The mixture A₃B₂C in a two-dimensional trap, with Gaussian forces

Three bosons A of mass 3, two bosons B of mass 4 and one particle C of mass 2 move in ℝ², each with p²/2m + ½mx² (ħ = ω = 1). A pair at distance r has V = exp(−r²/2.25) for AA, V = exp(−r²/2.25) for AB, V = −exp(−r²/2.25) for AC, V = 0.5 exp(−r²/2.25) for BB and V = −exp(−r²/2.25) for BC. E is the ground-state energy.

Bounds, including those on the pairs' levels, are rounded outwards (lower ones down, upper ones up). The gap and percentages come from the printed numbers.

The total mass is 9 + 8 + 2 = 19. Post's identity makes H − 1 a sum of pair terms ½wp² + ½kr² + V, with k = mm′/19 and w = (m + m′)²/(19mm′). Bazley's projection certifies their levels.
pair | number | k | w | √(wk) | first order | level ≥
AA | 3 | 9/19 | 4/19 | 0.3158 | 0.3158 + 0.7714 | 1.0126
AB | 6 | 12/19 | 49/228 | 0.3684 | 0.3684 + 0.7941 | 1.1109
AC | 3 | 6/19 | 25/114 | 0.2632 | 0.2632 − 0.7297 | −0.5205
BB | 1 | 16/19 | 4/19 | 0.4211 | 0.4211 + 0.4091 | 0.8225
BC | 2 | 8/19 | 9/38 | 0.3158 | 0.3158 − 0.7500 | −0.4768
So E ≥ 1 + 3 × 1.0126 + 6 × 1.1109 − 3 × 0.5205 + 0.8225 − 2 × 0.4768 = 9.0106.

The internal kinetic energy of A₃ and B₂ can be reshared, since any normalized mix of pᵢ − P/N, pⱼ − P′/N′ and two species' relative momentum is conjugate to r, with P and P′ their total momenta. A share s from N bosons of total mass M gives like pairs w = 4s/M, and n unlike pairs √w = Σ√(s(N − 1)²/Mn) + √((M + M′)²/19MM′n). A gives 0.17 (was 9/19) to AA, 0.25 (was 8/19) to AB and 0.58 (was 2/19) to AC; B gives 0.2 (was 9/19) to AB, 0.43 (was 8/19) to BB and 0.37 (was 2/19) to BC (0.68 s to optimize).
pair | w, rounded down | √(wk) | first order | level ≥
AA | 0.17 × 4/9 ≥ 0.075555 | 0.1892 | 0.1892 + 0.8493 | 0.9534
AB | [√(0.25 × 2/27) + √(0.2 × 1/48) + √(289/8208)]² ≥ 0.15075 | 0.3086 | 0.3086 + 0.8216 | 1.0777
AC | [√(0.58 × 4/27) + √(121/1026)]² ≥ 0.40519 | 0.3577 | 0.3577 − 0.6651 | −0.3637
BB | 0.43 × 1/2 ≥ 0.21500 | 0.4255 | 0.4255 + 0.4083 | 0.8261
BC | [√(0.37 × 1/16) + √(25/152)]² ≥ 0.31094 | 0.3618 | 0.3618 − 0.7236 | −0.4058
Now E ≥ 1 + 3 × 0.9534 + 6 × 1.0777 − 3 × 0.3637 + 0.8261 − 2 × 0.4058 = 9.2498.

From above take exp(−½Σar²), with a = 0.24 for AA, 0.37 for AB, 0.51 for AC, 0.73 for BB and 0.63 for BC. A pair has ⟨r²⟩ = R and ⟨exp(−r²/2.25)⟩ = (1 + R/2.25)^(−1), where R is its resistance in a network of conductances a. Modes within A have stiffness 3 × 0.24 + 2 × 0.37 + 1 × 0.51 = 1.97 and within B have stiffness 3 × 0.37 + 2 × 0.73 + 1 × 0.63 = 3.2. Energies are rounded up.
pair | R | (1/2)a(1/m + 1/m′) | (1/2)kR | ⟨V⟩ | all such pairs
AA | 2/1.97 ≈ 1.01523 | 0.08000 | 0.24045 | 0.68908 | 3.02859
AB | (2/3)/1.97 + (1/2)/3.2 + 1/2.91097 ≈ 0.83819 | 0.10792 | 0.26470 | 0.72859 | 6.60726
AC | (2/3)/1.97 + 1/2.334 ≈ 0.7669 | 0.21250 | 0.12109 | −0.74579 | −1.23660
BB | 2/3.2 ≈ 0.6250 | 0.18250 | 0.26316 | 0.39131 | 0.83697
BC | (1/2)/3.2 + 1/2.16576 ≈ 0.61798 | 0.23625 | 0.13011 | −0.78452 | −0.83632
With the centre of mass, E ≤ 9.3999.

So 9.2498 ≤ E ≤ 9.3999. The gap 0.1501 is 1.4% of the trial state's Σ|⟨V⟩| = 10.6, and resharing closed 61% of Post's. Gaussians of the unrounded widths overshoot the reshared levels by totals of 0.0400 for AA, 0.0331 for AB, 0.0095 for AC, 0.0004 for BB and 0.0059 for BC, leaving 0.0612 for the trial state's extra kinetic energy and rounding. Repulsion wins, as E is above the free 6.

Changing only AB gives:
V for AB | A's share to AB | Post | reshared | upper
−exp(−r²/2.25) | 0.691 | −0.383 | −0.089 | 0.007
0.5 exp(−r²/2.25) | 0.41 | 6.872 | 7.069 | 7.163
2 exp(−r²/2.25) | 0.25 | 12.371 | 12.624 | 13.515